Low levels of a sum of two powers in two dimensions, bounded by tangent power laws

In the continuum in two dimensions, H = −∇² + V(r) (ħ = 1, mass ½), with V(r) = r^(3/2) + r. A level (n,ℓ) has n radial nodes and angular momentum ℓ. Bound (0,0), (0,1), (1,0), (0,2), (1,1), (1,2), (0,4), (1,3) and (3,0), with errors relative to each level's kinetic energy.

Bounds are rounded outwards (lower ones down, upper ones up). Errors and gaps come from the printed numbers.

Here V′ = 1 + 1.5√r is positive, and V″ = 0.75/√r. If V is a convex function of h(r), each tangent c + a h lies below V and bounds every level from below, by min–max. Concavity gives upper bounds. Any contact radius t is valid. The tables round the best t, and give the tangent's a and c, the level in the potential a h, and the bound that results. Errors are measured from the middle of the node count's intervals, in the last table.

For h = −1/r, rV″ + 2V′ = 2 + 3.75√r is positive, so V is convex in h. Then a = t² + 1.5t^(5/2) and c = 2t + 2.5t^(3/2). The Coulomb levels give E ≥ c − 0.25a²/N², with N = n + ℓ + 0.5. This is best where t³V′ = t³ + 1.5t^(7/2) equals 2N².
level | N | t | a | c | level of a h | lower | error
(0,0) | 0.5 | 0.61 | 0.8080 | 2.411 | −0.653 | 1.75 | 97%
(0,1) | 1.5 | 1.19 | 3.7333 | 5.625 | −1.549 | 4.07 | 45%
(1,0) | 1.5 | 1.19 | 3.7333 | 5.625 | −1.549 | 4.07 | 99%
(0,2) | 2.5 | 1.63 | 7.745 | 8.463 | −2.399 | 6.06 | 29%
(1,1) | 2.5 | 1.63 | 7.745 | 8.463 | −2.399 | 6.06 | 71%
(1,2) | 3.5 | 1.99 | 12.34 | 10.998 | −3.108 | 7.89 | 55%
(0,4) | 4.5 | 2.3 | 17.324 | 13.320 | −3.705 | 9.61 | 17%
(1,3) | 4.5 | 2.3 | 17.324 | 13.320 | −3.705 | 9.61 | 45%
(3,0) | 3.5 | 1.99 | 12.34 | 10.998 | −3.108 | 7.89 | 99%

For h = r², rV″ − V′ = −1 − 0.75√r is negative, so V is concave in h. Then a = 0.5/t + 0.75/√t and c = 0.5t + 0.25t^(3/2). The oscillator gives E ≤ c + M√a, with M = 4n + 2ℓ + 2. This is best where t³V′ = t³ + 1.5t^(7/2) equals 0.5M².
level | M | t | a | c | level of a h | upper | error
(0,0) | 2 | 0.93 | 1.3153 | 0.689 | 2.294 | 2.99 | 18%
(0,1) | 4 | 1.42 | 0.9815 | 1.133 | 3.963 | 5.10 | 8.9%
(1,0) | 6 | 1.81 | 0.8337 | 1.514 | 5.478 | 7.00 | 14%
(0,2) | 6 | 1.81 | 0.8337 | 1.514 | 5.478 | 7.00 | 6.0%
(1,1) | 8 | 2.2 | 0.7329 | 1.916 | 6.849 | 8.77 | 11%
(1,2) | 10 | 2.5 | 0.674342 | 2.23821 | 8.21183 | 10.46 | 9.5%
(0,4) | 10 | 2.5 | 0.674342 | 2.23821 | 8.21183 | 10.46 | 3.6%
(1,3) | 12 | 2.7 | 0.6416 | 2.459 | 9.612 | 12.08 | 8.0%
(3,0) | 14 | 3 | 0.59968 | 2.7990 | 10.8415 | 13.65 | 12%

For h = r, V″ = 0.75/√r is positive, so V is convex in h. Then a = 1 + 1.5√t and c = −0.5t^(3/2). By scaling, E ≥ c + ε a^(2/3), where ε is a node-count bound for −∇² + r.
level | ε | t | a | c | level of a h | lower | error
(0,0) | 1.7372 | 0.87 | 2.3991 | −0.4057 | 3.1133 | 2.707 | 8.1%
(0,1) | 2.872 | 1.37 | 2.7557 | −0.8018 | 5.6451 | 4.843 | 4.5%
(1,0) | 3.6702 | 1.7 | 2.956 | −1.108 | 7.559 | 6.45 | 7.5%
(0,2) | 3.8175 | 1.77 | 2.9956 | −1.1774 | 7.9330 | 6.755 | 3.1%
(1,1) | 4.493 | 2 | 3.1213 | −1.414 | 9.596 | 8.18 | 6.6%
(1,2) | 5.2629 | 2.4 | 3.3238 | −1.859 | 11.721 | 9.86 | 5.6%
(0,4) | 5.429 | 2.4 | 3.32379 | −1.8590 | 12.0914 | 10.232 | 2.0%
(1,3) | 5.9857 | 2.6 | 3.4187 | −2.096 | 13.584 | 11.48 | 4.9%
(3,0) | 6.474 | 2.8 | 3.5100 | −2.343 | 14.952 | 12.60 | 8.0%

For h = r^(3/2), rV″ − V′/2 = −0.5 is negative, so V is concave in h. Then a = 2/(3√t) + 1 and c = t/3. By scaling, E ≤ c + ε a^(4/7), where ε is a node-count bound for −∇² + r^(3/2).
level | ε | t | a | c | level of a h | upper | error
(0,0) | 1.8845 | 0.9 | 1.7027 | 0.3000 | 2.5543 | 2.855 | 5.6%
(0,1) | 3.4934 | 1.4 | 1.5634 | 0.4667 | 4.5097 | 4.977 | 2.5%
(1,0) | 4.8828 | 1.76 | 1.5025 | 0.587 | 6.162 | 6.75 | 4.0%
(0,2) | 4.9868 | 1.79 | 1.49829 | 0.5967 | 6.2829 | 6.880 | 1.5%
(1,1) | 6.2805 | 2.1 | 1.46004 | 0.7000 | 7.7968 | 8.497 | 3.0%
(1,2) | 7.6427 | 2.4 | 1.43033 | 0.8000 | 9.3771 | 10.178 | 2.4%
(0,4) | 7.7803 | 2.4 | 1.43033 | 0.8000 | 9.5459 | 10.346 | 0.82%
(1,3) | 8.9709 | 2.7 | 1.40572 | 0.9000 | 10.8981 | 11.799 | 1.9%
(3,0) | 10.111 | 2.9 | 1.3915 | 0.967 | 12.212 | 13.18 | 3.2%

A validated node count gives the true levels. They are shown with the gap between the best bounds above, the uncertified kinetic energy and mean radius, and the local power 1 + rV″/V′ there:
level | E between | envelope gap | ⟨T⟩ | ⟨r⟩ | power
(0,0) | 2.7948 and 2.7949 | 14% | 1.08 | 0.850 | 1.29
(0,1) | 4.9294 and 4.9295 | 7.0% | 1.92 | 1.35 | 1.32
(1,0) | 6.646 and 6.647 | 11% | 2.61 | 1.67 | 1.33
(0,2) | 6.8392 and 6.8393 | 4.7% | 2.68 | 1.75 | 1.33
(1,1) | 8.3969 and 8.3970 | 9.6% | 3.31 | 2.01 | 1.34
(1,2) | 10.0826 and 10.0827 | 8.0% | 3.99 | 2.33 | 1.35
(0,4) | 10.3126 and 10.3127 | 2.8% | 4.08 | 2.41 | 1.35
(1,3) | 11.7090 and 11.7091 | 6.9% | 4.64 | 2.62 | 1.35
(3,0) | 13.014 and 13.015 | 11% | 5.18 | 2.78 | 1.36

Of the eight steps between these levels in order of energy, the envelopes prove all.